The best shape of cluster for the site-dependent Hubbard model on the simple cubic lattice at n = 1

Spin-½ electrons move on an infinite three-dimensional lattice with sites A and B in each cell. Each cell's bonds, with the far end's cell offset in brackets, are A–B, B–A(1,0,0), B–A(0,1,0), B–A(0,0,1), B–A(0,1,1), A–B(1,−1,−1). Each site has six bonds.

  H = −Σ_bonds t T_ij + Σ_sites (U/2) q_i²,

with T_ij = Σ_σ (c†_iσ c_jσ + h.c.) and q_i = n_i − 1. Here t = 1; U = 8 on A; U = 0 on B. There is n = 1 electron per site, and e is the ground-state energy per site.

Which of these clusters of seven sites gives the highest lower bound on e? Sites are named by position, so B100 is site B of cell (1,0,0).
  (a) A021 B021 A022 B100 B101 B110 A111
  (b) A011 B011 A012 A021 B100 A101 B110
  (c) A000 B000 A001 A010 A100 B100 A101
  (d) A002 B002 A011 A012 B100 A101 B101
  (e) A011 B011 A012 A021 A022 A111 B200
  (f) A011 A100 B100 A101 A110 A111 A200
  (g) A000 B000 A001 B001 A011 A100 B100
  (h) A011 B011 A012 B100 A101 B101 A111
  (i) B010 A011 B011 A021 B100 A110 B110

Bounds are rounded outwards (lower ones down, upper ones up), and probabilities so that they add up to 1. Gaps come from the printed numbers.

Averaging a ground state over the lattice's symmetries keeps its energy and gives equivalent terms equal means. So if a cluster operator h has the same total coefficient, for each type of term, as one cell of H, then 2e = ⟨h⟩, which is at least the lowest level λ of h over all sectors of particle number and Sᶻ. Particle–hole symmetry makes a chemical potential unnecessary. A cluster's means refer to the lowest state of h, or to a mixture if there are several. A cell has six bonds, so with the sites numbered as listed, equal weights are:
cluster | bonds | shape | weight of a bond | of a site (A, B)
(a) | 12 16 23 47 57 67 | tree | 1 | 1/3, 1/4
(b) | 12 15 23 24 47 56 | tree | 1 | 1/4, 1/3
(c) | 12 23 24 25 56 67 | tree | 1 | 1/5, 1/2
(d) | 12 24 35 47 56 67 | path | 1 | 1/4, 1/3
(e) | 12 23 24 25 26 67 | tree | 1 | 1/5, 1/2
(f) | 13 23 34 35 36 37 | star | 1 | 1/6, 1
(g) | 12 23 25 26 34 45 57 67 | two 4-rings, one dangling site | 3/4 | 1/4, 1/3
(h) | 12 14 23 27 36 45 47 56 67 | three 4-rings | 2/3 | 1/4, 1/3
(i) | 12 14 16 23 25 34 47 56 67 | three 4-rings | 2/3 | 1/3, 1/4

Upper bounds come from trial states. Uncorrelated sites, filled at random so as to minimize just the on-site terms, have energy 0. A Hartree–Fock state (local spins up to 0.30, hardly any net spin) gives e ≤ −1.0961. Separate rods holding 2/3 of the bonds, in matrix-product states of bond dimension 50, give e ≤ −0.8971. A gap is the distance from a lower bound to −1.0961, relative to the energy 1.0961 gained over the uncorrelated sites.

N lists the particle numbers in one optimal mixture, with uncertified probabilities.
cluster | equal weights | optimized weights | gap | N | seconds
(a) | −3.0072 | −2.6056 | 138% | 5 (0.65), 8 (0.33), 10 (0.01), others (0.01) | 1
(b) | −3.1537 | −2.7986 | 155% | 7 (0.99), others (0.01) | 1
(c) | −2.8123 | −2.5222 | 130% | 6 (0.027), 7 (0.946), 8 (0.027) | 0.8
(d) | −3.2203 | −3.0726 | 180% | 7 | 0.5
(e) | −2.6696 | −2.2991 | 110% | 7 | 0.5
(f) | −2.1656 | −2.1656 | 98% | 7 | 0.3
(g) | −2.4677 | −2.2428 | 105% | 7 | 0.7
(h) | −2.3469 | −2.2283 | 103% | 7 | 0.4
(i) | −2.2641 | −2.1832 | 99% | 6 (0.334), 7 (0.333), 8 (0.333) | 0.4

Cluster (f) is best either way. More bonds do not settle it: (h) has 9, against 6 in (f). Reweighting helps (a) most, by 0.4016.

The weights of (d) round to
  h = −0.7(T_12 + T_35)/2 − 2.15(T_24 + T_56)/2 − 3.15(T_47 + T_67)/2 + 0.16(q_1² + q_3²)/2 + 3.84(q_4² + q_6²)/2.
With 0, 1, 2, … electrons the lowest levels are about 4.00, 0.38, −2.78, −4.33, −5.42, −5.77, −6.104, −6.145, −6.104, −5.77, −5.42, −4.33, −2.78, 0.38, 4.00. The proved minimum gives e ≥ −6.1451/2 ≥ −3.0726.

The weights of (i) round to
  h = −2.9(T_12 + T_14 + T_16)/3 − 3.1(T_23 + T_25 + T_34 + T_47 + T_56 + T_67)/6 + 4(q_2² + q_4² + q_6²)/3.
The levels are about 4.00, 1.26, −1.28, −2.52, −3.50, −3.92, −4.366, −4.366, −4.366, −3.92, −3.50, −2.52, −1.28, 1.26, 4.00. The proved minimum gives e ≥ −4.3663/2 ≥ −2.1832.

For (f) the weights round to
  h = −6(T_13 + T_23 + T_34 + T_35 + T_36 + T_37)/6 + 4(q_1² + q_2² + q_4² + q_5² + q_6² + q_7²)/6.
The levels are about 4.00, 1.19, −1.56, −2.14, −2.72, −3.30, −3.88, −4.331, −3.88, −3.30, −2.72, −2.14, −1.56, 1.19, 4.00. The proved minimum gives e ≥ −4.3312/2 = −2.1656.

The gap 1.0695 of (f) splits among the terms of H by the difference of their uncertified means:
term | coefficient per site | mean in the bound | in the best trial state | part of the gap
T_ij | −3 | 0.8095 | 0.5826 | 0.681
q_i² on A | 2 | 0.1315 | 0.3259 | 0.389

Two shapes can share H, each adding its own λ. Pairing (f) with (i) gives −2.0522, with (h) −2.0798, with (g) −2.0905 and with (a) −2.1552, and pairing it with (b), (c), (d) or (e) gains nothing at this precision.

Result: −2.0522 ≤ e ≤ −1.0961, a gap of 87%. The lower bound comes from pairing (f) with (i), by a separate certificate that is not shown.

With U tripled, the optimized bounds become (a) −1.5826, (b) −1.9049, (c) −1.8362, (d) −2.0101, (e) −1.7267, (f) −1.7145, (g) −1.3971, (h) −1.3720 and (i) −1.3092, so now (i) is best.